Searching for the best lower bound from a fixed number of operators: 9 electrons in 6 orbitals of the methylperoxyl radical

The methylperoxyl radical (CH₃O₂, SMILES CO[O], with its heavy atoms numbered from the left). Its heavy atoms lie in the xy plane. Bond lengths in Å: O2–O3 1.30. We keep 9 electrons in 6 localized ROHF/cc-pVDZ orbitals of the doublet, and freeze the other 16. Filled in the mean field: 1 = σ(O2–O3), 2 = sp(O2), 3 = πz(O2–O3), 4 = p(O3). Half filled: 5 = πz*(O2–O3). Empty: 6 = σ*(O2–O3).

Let a_p and b_p remove an up and a down electron from orbital p, and E_pq = a_p†a_q + b_p†b_q. Then H = Σ h_pq E_pq + ½ Σ (pq|rs) (E_pq E_rs − δ_qr E_ps) is defined by these rounded integrals, with h_pq = h_qp and (pq|rs) = (qp|rs) = (rs|pq). Any others are set to zero. That can drop small repulsion integrals, apart from their mean field, which we add to h. With that and the rounding, this H is only a model of the active space. Energies are in millihartree.
h11 = −5986, h22 = −5208, h33 = −4981, h44 = −4666, h55 = −4655, h66 = −4908, h12 = −303, h14 = 38, h16 = −131, h24 = 85, h26 = −232, h35 = −1, h46 = −12
(11|11) = 847, (11|22) = 572, (11|33) = 617, (11|44) = 604, (11|55) = 602, (11|66) = 768, (22|22) = 920, (22|33) = 679, (22|44) = 338, (22|55) = 391, (22|66) = 583, (33|33) = 692, (33|44) = 403, (33|55) = 459, (33|66) = 599, (44|44) = 800, (44|55) = 685, (44|66) = 612, (55|55) = 727, (55|66) = 616, (66|66) = 758
(12|12) = 32, (13|13) = 46, (14|14) = 35, (15|15) = 25, (16|16) = 223, (23|23) = 84, (24|24) = 2, (25|25) = 17, (26|26) = 50, (34|34) = 6, (35|35) = 100, (36|36) = 29, (45|45) = 36, (46|46) = 32, (56|56) = 33
(11|12) = 37, (11|14) = −2, (11|16) = 10, (11|24) = −9, (11|26) = 63, (11|35) = −7, (22|12) = 18, (22|14) = −15, (22|16) = 177, (22|24) = 5, (22|26) = −18, (22|35) = 138, (33|12) = 23, (33|16) = 129, (33|26) = 13, (33|35) = 106, (44|12) = 4, (44|14) = −3, (44|16) = −172, (44|26) = 50, (44|35) = −122, (44|46) = 5, (55|12) = 4, (55|14) = −2, (55|16) = −133, (55|26) = 43, (55|35) = −112, (55|46) = 3, (66|12) = 21, (66|14) = −3, (66|16) = −3, (66|24) = −3, (66|26) = 47, (66|35) = −7, (66|46) = 2
(12|14) = −9, (12|16) = 22, (12|24) = −3, (12|26) = 35, (12|35) = 4, (12|46) = 3, (13|15) = −10, (13|23) = 28, (13|25) = 12, (13|36) = 23, (13|56) = 26, (14|24) = −3, (14|26) = −4, (14|46) = −30, (15|25) = −2, (15|36) = 15, (15|56) = −23, (16|26) = −13, (16|35) = 116, (16|46) = −3, (23|25) = 36, (23|36) = 19, (23|45) = 2, (23|56) = 8, (24|26) = −4, (24|46) = 3, (25|36) = 6, (25|56) = 6, (26|35) = −18, (34|45) = −13, (35|46) = −2

E₀ is the lowest energy of this finite-basis H for 9 electrons with total spin 1/2. ⟨H⟩ is linear in the moments γ_pq = ⟨E_pq⟩ and Γ(pq|rs) = ⟨E_pq E_rs⟩ − δ_qr γ_ps, the spin-free one- and two-electron reduced density matrices (RDMs). As H is real, we can take the state to be real, with γ_pq = γ_qp and Γ(pq|rs) = Γ(rs|pq) = Γ(qp|sr). Minimizing ⟨H⟩ over all values of the moments that meet a chosen set of necessary conditions is a semidefinite program, and gives a lower bound (the variational 2-RDM method, or bootstrap).

Our operators are the excitations E_pq, the triplet excitations M_pq = √6 b_p†a_q, the singlet pairs S_pq = b_q a_p + b_p a_q, the triplet pairs T_pq = √6 a_q a_p, the hole pairs S† and T†, and c_p = √2 a_p and c†. The square roots only clear fractions. Averaging a state over all directions of its spin leaves γ and Γ unchanged, so we always do so, for trial states too. Then γ and Γ determine the averages of our operators' products. Normal ordering gives
⟨E_pq†E_rs⟩ = δ_pr γ_qs + Γ(qp|rs)
⟨M_pq†M_rs⟩ = 3δ_pr γ_qs − Γ(qp|rs) − 2Γ(qs|rp)
⟨S_pq†S_rs⟩ = Γ(pr|qs) + Γ(ps|qr)
For holes, add 2δ_pq w_rs + 2δ_rs w_pq − δ_ps w_rq − δ_rq w_ps to each Γ(pq|rs), where w = δ − γ.

The N-representability conditions that we impose are:
- Sum rules, two for the number of electrons and one for the total spin: Σ γ_pp = 9, Σ_r Γ(pq|rr) = 8γ_pq and Σ Γ(pq|qp) = −24.
- Box bounds: 0 ≤ γ_pp ≤ 2, 0 ≤ Γ(pp|qq) ≤ 4, and any other γ is within ±1 and Γ within ±2.
- ⟨A†A⟩ ≥ 0 for each single operator A above.
- The square O†O has ⟨O†O⟩ ≥ 0 for every real combination O of the operators in a chosen basis, so that their moment matrix ⟨A†B⟩ is positive semidefinite. It has a block for each type of operator, and the constant 1 counts as type E. Complete blocks give the P (S, T), Q (S†, T†) and G (E, M) conditions.

This H is small enough to diagonalize, so we do that first. To make a trial state, we take the main kets of the exact lowest state, and optimize and round their amplitudes. This trial state, which we don't normalize, gives an upper bound. In its kets, pq creates the singlet pair a_p†b_q† + a_q†b_p†, pp creates a_p†b_p†, and a lone p creates a_p†.
ψ = 200|11 22 33 44 5⟩ − 20|22 33 44 66 5⟩ + 17|11 22 44 55 3⟩ + 13|16 22 44 55 3⟩ − 5|11 26 44 55 3⟩ − 5|11 33 44 66 5⟩ − 5|22 33 44 56 1⟩ − 4|11 22 33 66 5⟩ − 4|11 22 44 66 5⟩ − 4|12 33 44 66 5⟩ − 3|11 25 33 44 6⟩ − 3|13 22 44 55 6⟩ + 2|22 44 55 66 3⟩ + |12 44 55 66 3⟩
Its energy is U ≈ −26583.525, and its correlation energy, counted from its first ket, is 44. The orbitals hold 1.97, 2.00, 1.98, 2.00, 1.02 and 0.04 electrons, each rounded separately. By the gap we mean U minus the lower bound, and by a gain or loss a rise or fall of the lower bound. We also solve with complete blocks beforehand, and use that bound and E₀ to judge our progress and decide when to stop.

We start with the operators that act only within orbitals {1, 6}:
Block E: 1, E11, E16, E61, E66
Block M: M11, M16, M61, M66
Block S: S11, S16, S66
Block S†: S11†, S16†, S66†
Block T: T16
Block T†: T16†
Block c: c1, c6
Block c†: c1†, c6†
The bound is then −37463.

We may add 15 operators, and want the smallest gap. We first choose them greedily. At each step we look for single operators or small groups that would rule out the current minimizer, and shortlist them, mainly by cheap estimates that use ψ. We try each candidate by solving again, and keep the one that raises the bound most per operator. Those that we show or work through are picked afterwards: the winner, and a sample that favours large gains and violations. Choices are made before rounding, and ties or very near ties are broken arbitrarily. Gains, losses and computed bounds follow from the rounded gaps, so a very small gain or loss shows as zero. Moments, matrix entries, weights and other diagnostics are each rounded from unrounded values, so they can disagree in the last digits, or show as zero when small. Numbers are computed in floating point unless they are called proved. Proved bounds are rounded outwards, and the windows between them come from the printed numbers. By the minimizer we mean the optimal moments, taken near their analytic centre if they aren't unique.

In tables, O combines the new operators, and perhaps some already in the basis, so that its square has a negative average at the minimizer.

Steps 1 to 7, showing only what we keep:
step | gap | add | O | ⟨O†O⟩ | in ψ | gain
1 | 10879 | E22 | E16 + 0.8 E22 − 0.6 E11 | −3.0 | 0.26 | 1024
2 | 9855 | E35 | E35 − 0.7 E11 + 0.7 E22 | −5.6 | 0.05 | 1901
3 | 7954 | E33 | E16 + 0.8 E33 − 0.6 E22 | −3.8 | 0.21 | 2117
4 | 5837 | E26 | E16 − E26 | −4.0 | 0.07 | 741
5 | 5096 | E12 | E12 + 0.7 E16 + 0.7 E26 | −5.8 | 0.05 | 733
6 | 4363 | E53 | E26 − E53 | −3.9 | 0.89 | 343
7 | 4020 | E21 | E21 + E26 | −3.9 | 0.01 | 295

The dual solution is a certificate: it writes ⟨H⟩ as the bound plus nonnegative terms, such as weighted squares. A term's slack is its value in ψ, so the slacks add up to the gap and show where the bound, or ψ, falls short. In a tight certificate, an operator's square can therefore have a large weight only if the operator nearly annihilates ψ. A certificate's split into squares isn't unique, so squares that we quote in different places can come from different splits.

Step 8. The gap is 3725. We try 30 candidates, and show 9.
Terms with most slack, taking at most one from each block: 84(2 + Γ(23|23)) has 168; 72(2 + Γ(23|52)) has 150.
(a) The minimizer has Γ(14|46) = 2 (−0.04 in ψ; coefficient −60 in ⟨H⟩, counting every term with this moment), Γ(16|44) = 2 (0.07 in ψ; coefficient −344 in ⟨H⟩), γ44 = 2, γ66 = 0.06, Γ(11|66) = 0.06, Γ(16|61) = −0.01 and Γ(44|44) = 2. For O = M16 + M44,
⟨O†O⟩ = [3γ66 − 2Γ(11|66) − Γ(16|61)] + [3γ44 − 3Γ(44|44)] − 2[2Γ(14|46) + Γ(16|44)] = 0.07 + 0.00 − 12.00 = −11.93, against 0.1 in ψ.
Adding M44 would constrain Γ(16|44) and Γ(14|46), whose box-bound terms have slack 126 + 122 = 248. It gains 180.
(b) The minimizer has Γ(15|65) = 2 (0.00 in ψ; coefficient −46 in ⟨H⟩) and Γ(45|45) = −2 (0.00 in ψ; coefficient 36 in ⟨H⟩). For A = S16†, B = S44† and C = S55†,
⟨A†A⟩ = 2 − γ11 − γ66 + Γ(11|66) + Γ(16|61) = 0.02
⟨A†B⟩ = 2Γ(14|64) = 4, ⟨B†B⟩ = 4 − 4γ44 + 2Γ(44|44) = 0
⟨A†C⟩ = 2Γ(15|65) = 4, ⟨B†C⟩ = 2Γ(45|45) = −4, ⟨C†C⟩ = 4 − 4γ55 + 2Γ(55|55) = 0
So O = A − B − C has ⟨O†O⟩ = −24, against less than 0.1 in ψ.
Adding S44† and S55† would constrain Γ(14|64), Γ(15|65), Γ(45|45), Γ(14|14) and 3 more, whose box-bound terms have slack 120 + 92 + 72 + 70 + 179 = 533. They gain 529, and separately they gain 252 and 204.
Gains from other candidates: E24 → 214; E41 → 180; E46 → 96; M24 → 66; M33 → 93; M42 → 67; S22†, S44† and S55† → 668.
We keep S44† and S55†. Since S44† puts an electron into the nearly full p(O3), it nearly annihilates ψ, and its square averages to only 0.0015 there. The new certificate has S44† in the square of S44† − 0.13 S16† + 0.08 S55† + 0.07 S11† + …, with weight 117, and its cross terms with S44† supply all of the coefficient −60 of Γ(14|64) in ⟨H⟩.

Step 9. The gap is 3196. We try 30 candidates, and show 11.
The off-diagonal moments that lower the minimizer's energy most, relative to ψ, are Γ(16|44) = 2 (0.07 in ψ; coefficient −344 in ⟨H⟩), Γ(35|44) = 1.68 (−0.16 in ψ; coefficient −244 in ⟨H⟩), Γ(26|44) = −2 (0.02 in ψ; coefficient 100 in ⟨H⟩) and γ24 = −1 (0.00 in ψ; coefficient 170 in ⟨H⟩).
The minimizer has Γ(24|64) = −2 (0.00 in ψ; coefficient 6 in ⟨H⟩), γ22 = 1.99, γ44 = 1.99, γ66 = 0.07, Γ(22|66) = 0.12, Γ(26|62) = −0.04 and Γ(44|44) = 1.99. For O = S26† + S44†,
⟨O†O⟩ = [2 − γ22 − γ66 + Γ(22|66) + Γ(26|62)] + [4 − 4γ44 + 2Γ(44|44)] + 4Γ(24|64) = 0.02 + 0.02 − 8.00 = −7.96, against 0.01 in ψ.
Adding S26† would constrain Γ(25|65) and Γ(24|64), whose box-bound terms have slack 24 + 12 = 36. It gains 38.
Other candidates:
add | O | ⟨O†O⟩ | in ψ | gain
E14 | E14 + 0.7 E11 − 0.7 E22 | −6.9 | 0.06 | 161
E23, E25, E31 | E23 + E25 + E31 | −12 | <0.1 | 307
E44 | E16 − 0.8 E44 + 0.6 E22 | −3.0 | 0.18 | 212
M24 | M11 + M24 | −12 | <0.1 | 66
M42 | M11 + M42 | −12 | <0.1 | 67
M44 | M16 + M44 | −12 | 0.1 | 180
S33 | S16 + S33 + S66 | −12 | 3.8 | 158
S35 | S16 + 0.9 S35 | −6.3 | 0.83 | 138
S22† | S22† + S44† | −8.0 | 0.01 | 139
S33† | S33† + S44† | −8.0 | 0.01 | 259
We keep S33†, which puts a singlet pair into πz(O2–O3). Since S33† puts an electron into the nearly full πz(O2–O3), it nearly annihilates ψ, and its square averages to only 0.0015 there. The new certificate has S33† in the square of S33† + 0.31 S55† + 0.18 S11† + 0.18 S16† + …, with weight 63, and its cross terms with S33† supply all of the coefficient 46 of Γ(13|13) in ⟨H⟩.

Step 10. The gap is 2937. We try 30 candidates, and show 9.
Slack in each block or other part of the certificate, leaving out any that rounds to zero: box bounds 2914, single operators 3, E 14, M 1, S† 5.
The minimizer has Γ(11|14) = −2 (0.00 in ψ; coefficient −4 in ⟨H⟩) and Γ(14|22) = 2 (0.00 in ψ; coefficient −30 in ⟨H⟩). For A = E14, B = E11 and C = E22,
⟨A†A⟩ = γ44 + Γ(14|41) = 0.04
⟨A†B⟩ = γ14 + Γ(11|14) = −3, ⟨B†B⟩ = γ11 + Γ(11|11) = 3.90
⟨A†C⟩ = Γ(14|22) = 2, ⟨B†C⟩ = Γ(11|22) = 3.89, ⟨C†C⟩ = γ22 + Γ(22|22) = 3.96
So O = A + 0.7B − 0.7C has ⟨O†O⟩ = −6.9, against 0.06 in ψ.
Adding E14 would constrain γ24, Γ(14|22), Γ(12|14), Γ(12|41) and 5 more, whose box-bound terms have slack 58 + 43 + 36 + 36 + 55 = 228. It gains 162.
Other candidates:
add | O | ⟨O†O⟩ | in ψ | gain
E24 | E24 − 0.7 E11 + 0.7 E22 | −6.9 | 0.03 | 214
E24, E42 | E24 − E26 + E42 | −12 | <0.1 | 296
E44 | E16 − 0.8 E44 + 0.6 E22 | −3.0 | 0.18 | 213
M24 | M11 + M24 | −12 | <0.1 | 66
M42 | M11 + M42 | −12 | <0.1 | 67
S35 | S16 + 0.9 S35 | −6.3 | 0.83 | 139
S22† | S22† + S44† | −8.0 | 0.01 | 308
S35† | S35† − S44† | −8.0 | <0.01 | 250
We keep S22†, which puts a singlet pair into sp(O2).

Step 11. The gap is 2629. We try 31 candidates, and show 10.
(a) The minimizer has Γ(34|54) = 2 (0.00 in ψ; coefficient −26 in ⟨H⟩), γ33 = 1.95, γ44 = 1.99, γ55 = 1.05, Γ(33|55) = 2.01, Γ(35|53) = −1.01 and Γ(44|44) = 1.99. For O = S35† − S44†,
⟨O†O⟩ = [2 − γ33 − γ55 + Γ(33|55) + Γ(35|53)] + [4 − 4γ44 + 2Γ(44|44)] − 4Γ(34|54) = 0.00 + 0.02 − 8.00 = −7.98, against less than 0.01 in ψ.
Adding S35† would constrain Γ(23|25), Γ(13|65), Γ(15|63), Γ(34|54) and 2 more, whose box-bound terms have slack 144 + 104 + 60 + 52 + 78 = 438. It gains 393.
(b) The minimizer has Γ(23|52) = −2 (0.08 in ψ; coefficient 72 in ⟨H⟩), Γ(13|52) = −2 (0.00 in ψ; coefficient 24 in ⟨H⟩), Γ(13|32) = −2 (−0.01 in ψ; coefficient 56 in ⟨H⟩), γ35 = −0.08, Γ(13|31) = −1.92, Γ(23|32) = −1.94 and Γ(25|52) = −1.04. For O = E13 + E23 + E25,
⟨O†O⟩ = [γ33 + Γ(13|31)] + [γ33 + Γ(23|32)] + [γ55 + Γ(25|52)] + 2Γ(13|32) + 2Γ(13|52) + 2[γ35 + Γ(23|52)] = 0.03 + 0.01 + 0.01 − 4.00 − 4.00 − 4.16 = −12.11, against less than 0.1 in ψ.
Adding E13, E23 and E25 would constrain Γ(23|52), Γ(13|32) and Γ(13|52), whose box-bound terms have slack 150 + 112 + 48 = 310. They gain 305, though none of them helps alone.
(c) The minimizer has Γ(12|41) = 2 (0.00 in ψ; coefficient −18 in ⟨H⟩), Γ(11|24) = 2 (0.00 in ψ; coefficient −18 in ⟨H⟩), γ11 = 1.96, γ22 = 1.99, Γ(11|11) = 1.95, Γ(22|44) = 3.96 and Γ(24|42) = −1.98. For O = M11 + M42,
⟨O†O⟩ = [3γ11 − 3Γ(11|11)] + [3γ22 − 2Γ(22|44) − Γ(24|42)] − 2[Γ(11|24) + 2Γ(12|41)] = 0.03 + 0.03 − 12.00 = −11.94, against less than 0.1 in ψ.
Adding M42 would constrain Γ(12|41), Γ(14|26), Γ(24|66), Γ(12|46) and Γ(11|24), whose box-bound terms have slack 36 + 16 + 16 + 12 + 8 = 88. It gains 67.
Gains from other candidates: E41 → 179; M33 → 92; M41 → 19; M44 → 180; S35 → 139; S14† → 35; S26† → 112.
We keep S35†, which puts a singlet pair into πz(O2–O3) and πz*(O2–O3). The new certificate has S35† in the square of S35† + 0.93 S22† + 0.78 S16† − 0.34 S44† + …, with weight 19, and its cross terms with S35† supply all of the coefficient 72 of Γ(23|25) in ⟨H⟩.

Step 12. The gap is 2236. We try 30 candidates, and show 10.
Off the diagonal, the energy is lowered most by Γ(16|44) = 2 (0.07 in ψ; coefficient −344 in ⟨H⟩), Γ(26|44) = −2 (0.02 in ψ; coefficient 100 in ⟨H⟩), γ24 = −1 (0.00 in ψ; coefficient 170 in ⟨H⟩) and Γ(23|52) = −2 (0.08 in ψ; coefficient 72 in ⟨H⟩).
The minimizer has Γ(16|44) = 2 (0.07 in ψ; coefficient −344 in ⟨H⟩), γ33 = 1.97, γ44 = 2.00, γ66 = 0.06, Γ(16|33) = −0.04, Γ(16|61) = −0.01, Γ(33|33) = 1.95, Γ(33|44) = 3.93 and Γ(44|44) = 2.00. For O = E16 − 0.8 E44 + 0.6 E33,
⟨O†O⟩ = [γ66 + Γ(16|61)] + 0.64[γ44 + Γ(44|44)] + 0.36[γ33 + Γ(33|33)] − 1.6Γ(16|44) + 1.2Γ(16|33) − 0.96Γ(33|44) = 0.05 + 2.56 + 1.41 − 3.20 − 0.05 − 3.77 = −3.00, against 0.17 in ψ.
Adding E44 would constrain Γ(16|44) and Γ(26|44), whose box-bound terms have slack 126 + 28 = 154. It gains 178.
Other candidates:
add | O | ⟨O†O⟩ | in ψ | gain
E23, E25 | E23 + E25 | −4.2 | 0.01 | 149
E24 | E24 − 0.7 E11 + 0.7 E22 | −6.9 | 0.03 | 222
E46 | E46 + 0.7 E12 − 0.7 E35 | −5.6 | 0.03 | 96
E55 | E55 + 0.9 E16 − 0.8 E26 | −5.3 | 1.2 | 178
M24 | M11 + M24 | −12 | <0.1 | 67
M42 | M11 + M42 | −12 | <0.1 | 68
M44 | M16 + M44 | −12 | 0.1 | 181
S26† | S26† + S33† | −8.0 | 0.01 | 161
T23†, T25† | T23† − T25† | −4.2 | 0.01 | 149
We keep E24, which moves an electron from p(O3) to sp(O2).

Steps 13 and 14, showing only what we keep:
step | gap | add | O | ⟨O†O⟩ | in ψ | gain
13 | 2014 | E41 | E41 − 0.7 E12 − 0.7 E26 | −5.5 | 0.02 | 195
14 | 1819 | E46 | E46 + 0.7 E21 − 0.7 E41 | −5.6 | <0.01 | 227

With 15 operators added, the bound is −28176 and the gap is 1592.

Later choices can make earlier ones redundant, so we next try swaps. We take out each of the added operators in turn, try up to 20 likely others in its place, and list the best of them. For up to seven rounds we make the best swap, unless it gains very little. After the first round, a table may show only the best swap and a random sample of the others.

Swap 1. The gap is 1592.
Off the diagonal, the energy is lowered most by Γ(16|44) = 2 (0.07 in ψ; coefficient −344 in ⟨H⟩), Γ(26|44) = −2 (0.02 in ψ; coefficient 100 in ⟨H⟩), Γ(23|52) = −2 (0.08 in ψ; coefficient 72 in ⟨H⟩) and Γ(13|23) = −2 (0.00 in ψ; coefficient 56 in ⟨H⟩).
take out | gap without it | put in | gap then
E12 | 1773 | S12† | 1547
E21 | 1883 | S12† | 1684
E22 | 4595 | E44 | 3161
E24 | 1841 | E44 | 1647
E26 | 2527 | E62 | 1677
E33 | 3186 | E44 | 2655
E35 | 1962 | M35 | 1739
E41 | 1907 | E14 | 1716
E46 | 1819 | M35 | 1631
E53 | 1728 | E44 | 1530
S22† | 2050 | E44 | 1856
S33† | 2021 | E44 | 1826
S35† | 1986 | E44 | 1753
S44† | 1985 | E14 | 1747
S55† | 1948 | E44 | 1716
Without E53, the minimizer has Γ(44|46) = −2 (0.00 in ψ; coefficient 10 in ⟨H⟩) and Γ(16|44) = 2 (0.07 in ψ; coefficient −344 in ⟨H⟩). For A = E44, B = E16, C = E46 and D = E22,
⟨A†A⟩ = γ44 + Γ(44|44) = 3.84
⟨A†B⟩ = Γ(16|44) = 2, ⟨B†B⟩ = γ66 + Γ(16|61) = 0.02
⟨A†C⟩ = γ46 + Γ(44|46) = −2.00, ⟨B†C⟩ = Γ(16|64) = 0.00, ⟨C†C⟩ = γ66 + Γ(46|64) = 0.00
⟨A†D⟩ = Γ(22|44) = 3.84, ⟨B†D⟩ = Γ(16|22) = −0.02, ⟨C†D⟩ = Γ(22|46) = 0.01, ⟨D†D⟩ = γ22 + Γ(22|22) = 3.86
So O = A − 0.9B + 0.9C − 0.6D has ⟨O†O⟩ = −6.6, against 0.63 in ψ.
We swap E53 for E44.

Swap 2. The gap is 1530.
Slack by part: box bounds 1426, single operators 6, E 93, M 1, S† 4.
take out | gap without it | put in | gap then
E12 | 1747 | S12† | 1496
E22 | 3421 | E55 | 1530
E33 | 2812 | E55 | 1530
S33† | 2157 | E53 | 1826
S55† | 2048 | E53 | 1716
Without E12, the minimizer has Γ(15|25) = 2 (0.00 in ψ; coefficient −4 in ⟨H⟩) and γ55 = 1.68 (1.02 in ψ). For A = S12† and B = S55†,
⟨A†A⟩ = 2 − γ11 − γ22 + Γ(11|22) + Γ(12|21) = 0.04
⟨A†B⟩ = 2Γ(15|25) = 4, ⟨B†B⟩ = 4 − 4γ55 + 2Γ(55|55) = 0.00
So O = A − B has ⟨O†O⟩ = −8.0, against less than 0.01 in ψ.
We swap E12 for S12†.

Swap 3. The gap is 1496.
take out | gap without it | put in | gap then
E21 | 2163 | E12 | 1633
E22 | 3320 | E55 | 1496
E24 | 1719 | M35 | 1548
E26 | 2266 | S26† | 1664
E33 | 2771 | E55 | 1496
E35 | 3550 | E53 | 1707
E41 | 1775 | M35 | 1609
E44 | 1692 | E55 | 1496
E46 | 1719 | S26† | 1552
S12† | 1747 | E12 | 1530
S22† | 2151 | E62 | 1818
S33† | 2233 | E53 | 1896
S35† | 1913 | E53 | 1712
S44† | 1888 | E14 | 1634
S55† | 2023 | E53 | 1683
These swaps would gain very little, if anything, so we stop.

A greedy search favours the blocks that it has already opened. So for each block that lacks more than 6 operators at the start, we also try filling it first, and using the others only once it stops gaining. In both stages we undo any last steps that gain little per operator. These are the operators picked, with the gap after each:
Block E first: E22 → 9855; E35 → 7954; E33 → 5837; E26 → 5096; E12 → 4363; E53 → 4020; E21 → 3725; E14, E41 and E46 → 2989; E44 → 2759; E42 → 2613; E62 → 2501; E23 and E25 → 2352.
Block M first: M21 → 10480; M26 → 9630; M12 → 9134; M22 → 8704; M35 → 8114; M33 → 7337; M55 → 6784; M44 → 6492; M53 → 6275; M62 → 6072; M42 → 5873; M24 → 5757; M14 → 5647; M64 → 5343; M46 → 5144.
Block S first: S26, S33, S44 and S55 → 9759; S22 → 9176; S35 → 8441; S12 → 7793; S24 → 7661; S14 → 7598; S46 → 7317; S13, S15 and S56 → 6985; S36 → 6628; E44 → 5813.
Block S† first: S22† and S33† → 10167; S35† → 9386; S55† → 8559; S26† → 7948; S12† → 7301; S44† → 6885; S24† → 6739; S13†, S15† and S56† → 6376; S36† → 5984; S23† → 5868; S25† → 5530; S14† → 5443.
Block T first: we find no operator or small group in it that is worth adding.
Block T† first: we find no operator or small group in it that is worth adding.
We also try a beam search, with a tighter shortlist. It extends each basis by only its most promising candidates, and keeps the best four such bases of each size, counting those with equal gaps as one. It picks these, with the gap after each: E22 → 9855; E35 → 7954; E33 → 5837; E26 → 5096; E21 → 4384; S22† and S33† → 3677; S35† → 3338; S44† and S55† → 2474; S12† → 2254; M35 → 2074; M44 → 1842; E24 → 1641; S26† → 1473.

We can also work downwards, by completing blocks and then repeatedly dropping the new operators that the certificate needs least, until few enough are left:
blocks completed | new operators | gap with them all | left after pruning | gap
E | 32 | 61.8 | E12, E21, E22, E23, E25, E32, E33, E35, E41, E51, E53, E62, E63, E64, E65 | 2653
M | 32 | 1424 | M12, M14, M21, M22, M23, M25, M26, M31, M33, M36, M43, M51, M53, M56, M64 | 4901
all | 136 | 3.76 | E22, E33, E35, E53, S12†, S13†, S22†, S26†, S33†, S35†, S36†, T13†, T15†, T36†, T56† | 3014
We also try completing block S or block S†, but even that doesn't beat the greedy choice, so we don't prune them.

The best choice that we kept is E21, E22, E24, E26, E33, E35, M35, M44, S12†, S22†, S26†, S33†, S35†, S44† and S55†, with a gap of 1473 against the greedy 1592. It has 11 operators in common with the greedy choice.

Completing every block, which gives all of P, Q and G, would leave a gap of 3.76. Adding the T1 and T2 conditions as well, ⟨O†O + OO†⟩ ≥ 0 for every cubic O, would leave 0.775.

The sum-of-squares certificate for the conditions that we chose, rounded to rational numbers and verified in exact arithmetic, proves E₀ ≥ −28057. These are some of its main squares:
weight | operator | slack
422 | E16 + 0.45 E33 + 0.37 E22 − 2.15 + … | 17
244 | E22 + 0.88 E35 + 0.4 E66 − 2.74 + … | 51
148 | E11 + 0.92 E21 + 0.38 E35 − 2.2 + … | 6
130 | S22† + 0.23 S12† − 0.17 S26† + 0.16 S33† + … | 2
123 | S44† − 0.12 S16† + 0.07 S55† + 0.07 S11† + … | 1
71 | S12† − 0.86 S11† + 0.47 S26† + 0.21 S16† + … | 0.3

With the trial state, we have proved −28057 ≤ E₀ ≤ −26583, a window of 1474, or 34 times ψ's correlation energy. Our earlier diagonalization gave E₀ ≈ −26584, so the lower bound is off by 1473 and the upper by 1.